Consistent marginals for the spin-3/2 XYZ J₁–J₂ chain

Each site n ∈ ℤ has a spin Sₙ of length 3/2 (ħ = 1), and

H = Σₙ [−SˣₙSˣₙ₊₁ − 0.5 SʸₙSʸₙ₊₁ − 0.2 SᶻₙSᶻₙ₊₁ + 0.5 SˣₙSˣₙ₊₂ + 0.25 SʸₙSʸₙ₊₂ + 0.1 SᶻₙSᶻₙ₊₂].

Bound the ground-state energy per site, e, by requiring a cluster's density matrix to look translation invariant.

Gaps and percentages come from the printed, rounded numbers, unless stated otherwise.

On S₁S₂S₃, sharing each term equally among its copies gives

K = −(1/2) (Sˣ₁Sˣ₂ + Sˣ₂Sˣ₃) − (1/4) (Sʸ₁Sʸ₂ + Sʸ₂Sʸ₃) − (1/10) (Sᶻ₁Sᶻ₂ + Sᶻ₂Sᶻ₃) + (1/2) Sˣ₁Sˣ₃ + (1/4) Sʸ₁Sʸ₃ + (1/10) Sᶻ₁Sᶻ₃,

whose translates add up to H. The sectors of K begin at −1.44653 for even parity of the number of steps down from all spins up and −1.44653 for odd. So e ≥ −1.4466 (bounds are verified and rounded outwards). Averaged over translations, the true state has the same reduced density matrix (marginal) on S₁S₂ and S₂S₃, and minimizing ⟨K⟩ under that condition raises the bound to −1.4340. To see what matters, each row below requires one more operator to have the same mean on all its copies in the cluster. Each was picked for its gain and simplicity, from up to 13 tried at that step. Any last rows that gained almost nothing are left out.

operator | copies' means in the previous optimal density matrix | e ≥ | part of the full gain so far | lost if only this row is dropped (from unrounded values)
(Sᶻₙ)² | 0.99, 0.71, 0.99 | −1.4395 | 56% | 32%
(Sˣₙ)² | 1.48, 1.59, 1.48 | −1.4393 | 58% | 23%
(Sᶻₙ)²(Sˣₙ₊₁)² | 1.467, 1.539 | −1.4388 | 62% | 9%
(Sᶻₙ)³Sᶻₙ₊₁ | −0.31, −0.60 | −1.4376 | 71% | 19%
Sᶻₙ(Sᶻₙ₊₁)³ | −0.54, −0.31 | −1.4361 | 83% | 19%
(Sˣₙ)²(Sᶻₙ₊₁)² | 1.42, 1.33 | −1.4350 | 92% | 9%

The multipliers of these conditions add terms that cancel between translates. Rounded, they give the certificate

K′ = −0.5 Sˣ₁Sˣ₂ − 0.5 Sˣ₂Sˣ₃ − 0.25 Sʸ₁Sʸ₂ − 0.25 Sʸ₂Sʸ₃ − 0.1 Sᶻ₁Sᶻ₂ − 0.1 Sᶻ₂Sᶻ₃ + 0.5 Sˣ₁Sˣ₃ + 0.25 Sʸ₁Sʸ₃ + 0.1 Sᶻ₁Sᶻ₃ + 0.08 (Sᶻ₁)² − 0.16 (Sᶻ₂)² + 0.08 (Sᶻ₃)² − 0.025 (Sˣ₁)² + 0.05 (Sˣ₂)² − 0.025 (Sˣ₃)² − 0.025 (Sᶻ₁)²(Sˣ₂)² + 0.025 (Sᶻ₂)²(Sˣ₃)² + 0.015 (Sᶻ₁)³Sᶻ₂ − 0.015 (Sᶻ₂)³Sᶻ₃ − 0.015 Sᶻ₁(Sᶻ₂)³ + 0.015 Sᶻ₂(Sᶻ₃)³ + 0.025 (Sˣ₁)²(Sᶻ₂)² − 0.025 (Sˣ₂)²(Sᶻ₃)².

The sectors of K′ begin at −1.4353 for even parity and −1.4353 for odd. So e ≥ −1.4353. The last row's −1.4350 uses the multipliers before rounding, and the full −1.4340 uses all the conditions, in separate certificates.

Matrix-product states of bond dimension χ give e ≤ −1.312 (χ = 2), −1.335 (χ = 4), −1.346 (χ = 8), −1.347 (χ = 16) and −1.348 (χ = 32). The best product state found has −1.3125, so the correlation energy is about 0.0355. The table's three lower bounds impose no condition, equal means for the terms of H, and equal marginals. The gap from the third to −1.348 is given relative to the correlation energy.

cluster | states | no condition | terms of H | marginals | gap | time
S₁S₂S₃ | 64 | −1.4466 | −1.4466 | −1.4340 | 242% | 0.4 s
S₁…S₄ | 256 | −1.939 | −1.414 | −1.394 | 130% | 1 s

Hence −1.394 ≤ e ≤ −1.348. The lower bound comes from the marginals on S₁…S₄, by a separate certificate that is not printed. On S₁…S₄, operators outside H close 30% of the gap left at −1.414.

uncertified mean (a selection) | optimum on 3 spins | on 4 | trial state
SˣₙSˣₙ₊₁ | 0.631 | 0.620 | 0.670
SʸₙSʸₙ₊₁ | 0.502 | 0.494 | 0.465
SᶻₙSᶻₙ₊₁ | −0.283 | −0.152 | −0.104
SˣₙSˣₙ₊₂ | −0.813 | −0.746 | −0.672
SʸₙSʸₙ₊₂ | −0.627 | −0.615 | −0.465
SᶻₙSᶻₙ₊₂ | −0.452 | −0.303 | −0.144
(Sᶻₙ)² | 0.815 | 0.696 | 0.723
(Sˣₙ)² | 1.549 | 1.607 | 1.646

The optimum has entropy 1.96 bits on S₁S₂S₃ but 2.96 on S₁S₂, a drop that no translation-invariant state can have. On S₁…S₄ the drop is 1.3 bits.

With coefficient g on O = SᶻₙSᶻₙ₊₂, equal marginals within S₁S₂S₃ and freshly optimized trial states with χ ≤ 16 give:

g | e ≥ | e ≤ | product state | gap | ⟨O⟩ at the optimum | in the trial state
0.05 | −1.413 | −1.341 | −1.312 | 248% | −0.394 | −0.123
0.1 | −1.4340 | −1.347 | −1.3125 | 252% | −0.452 | −0.141
0.15 | −1.459 | −1.355 | −1.312 | 242% | −0.530 | −0.160
0.2 | −1.488 | −1.363 | −1.312 | 245% | −0.629 | −0.180
0.3 | −1.561 | −1.384 | −1.312 | 246% | −0.836 | −0.230